Free energy of the spin-½ Heisenberg antiferromagnet in a field on the bilayer trellis lattice at T = 5

The infinite bilayer trellis lattice has sites A, B, C and D in each cell (x,y). The bonds are A–A(1,0), A–B, A–C, A–C(−1,0), A–C(0,−1), B–B(1,0), B–D, B–D(−1,0), B–D(0,−1), C–C(1,0), C–D, D–D(1,0) and their translates, where a bare letter means cell 0. Each site has Pauli matrices σ = (X, Y, Z), and H is the sum of σᵢ·σⱼ over bonds and −2 Zᵢ over sites. Bound f = −T ln tr e^(−H/T) per site.

Bounds are rounded outwards (lower ones down, upper ones up). Gaps and their scale Δ come from the printed numbers, and Δ is rounded up.

Cover the lattice with copies of a tile of N sites. The product of their Gibbs states gives Nf ≤ −T ln tr e^(−H_tile/T) + ⟨cut bonds⟩ (Gibbs–Bogoliubov).

The tile 1 = A, 2 = B, 3 = C, 4 = D has these levels, with Sᶻ = ΣZᵢ/2.
total spin 0: −8, 0
total spin 1: −4, 0 (×2)
total spin 2: 4
These are without the field, which adds −4 Sᶻ.
The trace is 2e^(8/5) + 4e^(4/5) + 5 + 3e^(−4/5) + e^(−8/5) + e^(−12/5) ≈ 25.449, and the cut bonds add 0.4882, so f ≤ −3.9237.

These are the bounds from the most compact tiles found, with times that leave out that search.
N | bonds kept | f ≤ | time
4 | 4 of 12 | −3.9237 | 0.03 s
8 | 14 of 24 | −4.1201 | 0.05 s
12 | 24 of 36 | −4.1785 | 3 s

Now order the sites by y, then x, then letter. Give each a shield, a few earlier sites, and let h be its bonds to earlier sites plus its field. By strong subadditivity, f is at least the mean over sites of ⟨h⟩ − T[S(site and shield) − S(shield)]. Each term alone is at least −T ln λmax(R), where R is e^(−h/T) traced over the site.
A has the earlier neighbours C(−1,0), A(−1,0), C(0,−1), and R has eigenvalues 2.128 (×2), 2.345, 2.486 (×2), 2.714, 3.101, 3.510. Its shield then grows by D(−1,0), C(1,−1).
B has the earlier neighbours A, D(−1,0), B(−1,0), D(0,−1), and R spans 2.162 to 4.252. Its shield then grows by D(1,−1).
C has the earlier neighbours A, C(−1,0), and R has eigenvalues 2.162, 2.189, 2.549, 2.929. Its shield then grows by B, C(1,−1), D(−1,0).
D has the earlier neighbours C, B, D(−1,0), and R has eigenvalues 2.128 (×2), 2.345, 2.486 (×2), 2.714, 3.101, 3.510. Its shield then grows by D(1,−1), D(2,−1).
So −(5/4) ln(3.510 × 4.252 × 2.929 × 3.510) gives f ≥ −6.30. The Markov entropy decomposition instead minimizes that mean over density matrices that agree wherever their images under H's symmetries overlap, with shields grown to k sites. Its gap to the best tiling's f ≤ −4.1785 is given relative to Δ = 1.08, the most that the best lower bound lets f lie below −T ln 2.
k | unknown averages | f ≥ | gap/Δ | time
2 | 144 | −4.7165 | 50% | 0.8 s
3 | 155 | −4.7017 | 48% | 0.5 s
4 | 389 | −4.6569 | 44% | 2 s
5 | 1693 | −4.5434 | 34% | 16 s

These are some uncertified averages in the density matrices that attain those bounds.
average | k = 2 | k = 3 | k = 5
⟨XX⟩ on A, A(1,0) | −0.231 | −0.242 | −0.201
⟨ZZ⟩ on A, A(1,0) | −0.203 | −0.212 | −0.174
⟨XX⟩ on A, B | −0.295 | −0.289 | −0.260
⟨ZZ⟩ on A, B | −0.265 | −0.257 | −0.228
⟨XX⟩ on A, C | −0.151 | −0.141 | −0.136
⟨ZZ⟩ on A, C | −0.132 | −0.121 | −0.114
⟨XX⟩ on A, C(0,−1) | −0.295 | −0.295 | −0.256
⟨ZZ⟩ on A, C(0,−1) | −0.265 | −0.264 | −0.225
⟨Z⟩ on A | 0.139 | 0.140 | 0.145

With translations as the only lattice symmetry, k = 3 gives −4.7224. For comparison, the high-temperature series −T ln 2 − (13/2)T⁻¹ + 12T⁻² − (217/6)T⁻³ is no bound. It is set beside the bounds on f here.
T | k = 3 ≥ | tiles ≤ | series
20 | −14.229 | −14.087 | −14.162
10 | −7.619 | −7.342 | −7.498
5 | −4.702 | −4.178 | −4.575
5/2 | −3.770 | −2.872 | −4.728
5/4 | −3.685 | −2.466 | −16.904